A four-state model of the spatial extent of PSe, bounded by hand

PSe has a bond of 2.05 Å, with z pointing from P to Se. Take the Coulomb Hamiltonian Ĥ of 11 electrons (38 more are frozen) in 8 orbitals: 10σ² 11σ² 12σ² 5π⁴ 6π¹ of Hartree–Fock (ROHF) in cc-pVTZ, and the 2 virtual combinations closest to the STO-3G space. A is the spatial extent, Σr² over the 11 active electrons, about the centre of nuclear charge (in a₀²).

Keep only the ROHF determinant Φ and the normalized parts 5π² → 6π² of ĤΦ, 5π → 6π of AΦ and 12σ 5π → 6π 13σ of ĤΦ. In that order, rounding defines a finite model. With rows separated by semicolons, the energy above Φ's, in 0.01 Eh, is
H = [0, 12, 0, 14; 12, 58, 12, 15; 0, 12, 33, 8; 14, 15, 8, 88],
and A = 103.239 + 0.1B, with
B = [0, 0, 33, 0; 0, 51, 37, 0; 33, 37, 26, 36; 0, 0, 36, −14].
Enclose ⟨B⟩ in the lowest eigenvector ψ of H, whose eigenvalue is E₀. Bounds are rounded outwards.

The bounds on s² and 2sΔ, and the second proof's energy U, are rounded up before they are used. Widths and the percentage come from the printed numbers.

Without its first row and column, H has Gershgorin discs that start at 58 − 12 − 15 = 31, 33 − 12 − 8 = 13 and 88 − 15 − 8 = 65. By interlacing, its second eigenvalue is at least β = 13. The discs of B give −80 ≤ B ≤ 132. A trial vector with mean energy U and variance σ² is within an angle of ψ whose sine s obeys s² ≤ σ²/(σ² + (β − U)²). If B has mean b and variance Δ² in it, splitting ψ along and across it gives b − 2sΔ − s²(b + 80) ≤ ⟨B⟩ ≤ b + 2sΔ + s²(132 − b).

Φ itself has U = b = 0, σ² = 12² + 14² = 340 and Δ² = 33² = 1089. So s² ≤ 340/(340 + 13²) ≈ 0.668, 2sΔ ≤ 54.0, and ⟨B⟩ lies in [−108, 143].

First-order perturbation theory gives (1, −12/58, 0/33, −14/88), and 20 times that rounds to v = (20, −4, 0, −3). Then v·v = 425, Hv = (−90, −37, −72, −44) and Bv = (0, −204, 404, 42), so U = −1520/425 ≈ −3.5765, σ² = 16589/425 − U² ≈ 26.242, b = 690/425 ≈ 1.624 and Δ² = 206596/425 − b² ≈ 483.5. So s² ≤ 26.242/(26.242 + 16.576²) ≈ 0.0872, 2sΔ ≤ 13.0, and ⟨B⟩ lies in [−19, 26].

Correcting each entry but the first by its residual over H_ii − U gives (20, −4 + 51.3/61.6, 72/36.6, −3 + 54.7/91.6), and 5 times that rounds to v = (100, −16, 10, −12). Then v·v = 10500, Hv = (−360, 212, 42, 184) and Bv = (330, −446, 2536, 528), so U = −41180/10500 ≈ −3.92190, σ² = 210164/10500 − U² ≈ 4.6343, b = 59160/10500 ≈ 5.634 and Δ² = 7017896/10500 − b² ≈ 636.6. So s² ≤ 4.6343/(4.6343 + 16.922²) ≈ 0.0160, 2sΔ ≤ 6.39, and ⟨B⟩ lies in [−3, 15].

A second proof needs no gap. If H + λB − L is positive, its mean in ψ gives λ⟨B⟩ ≥ L − E₀ ≥ L − U, with U = −3.921 from the last v. Each L is just under the lowest eigenvalue of H + λB, found numerically, at the best of 12 round λ of each sign. For λ = 0.05 and L = −3.764 that matrix is [3.764, 12, 1.65, 14; 12, 64.314, 13.85, 15; 1.65, 13.85, 38.064, 9.8; 14, 15, 9.8, 91.064]. Eliminating from the last row up, exactly but shown rounded, leaves [1.6117, 9.6939, 0.1434; 9.6939, 61.8432, 12.2358; 0.1434, 12.2358, 37.0094], then [1.6111, 9.6465; 9.6465, 57.7979], and finally 1.6111 − 9.6465²/57.7979 ≈ 0.001. All pivots are positive, so ⟨B⟩ ≥ (−3.764 + 3.921)/0.05 = 3.14.

For λ = −0.05 and L = −4.268 that matrix is [4.268, 12, −1.65, 14; 12, 59.718, 10.15, 15; −1.65, 10.15, 35.968, 6.2; 14, 15, 6.2, 92.968]. Eliminating from the last row up, exactly but shown rounded, leaves [2.1597, 9.7412, −2.5837; 9.7412, 57.2978, 9.1497; −2.5837, 9.1497, 35.5545], then [1.972, 10.406; 10.406, 54.9432], and finally 1.972 − 10.406²/54.9432 ≈ 0.001. All pivots are positive, so ⟨B⟩ ≤ (−4.268 + 3.921)/(−0.05) = 6.94.

The second proof's interval is 4.7 times narrower than the first proof's best. Together they put ⟨B⟩ in [3.14, 6.94], and this model's ⟨A⟩ in [103.553, 103.933] a₀². Diagonalization (uncertified) gives E₀ = −3.973, a second eigenvalue of 28.8 against β = 13, and ⟨B⟩ = 5.041, of whose size the width is 75%. With all ²B₁ states of these orbitals, ⟨A⟩ would be 103.45; the bounds cover neither the truncation nor the rounding.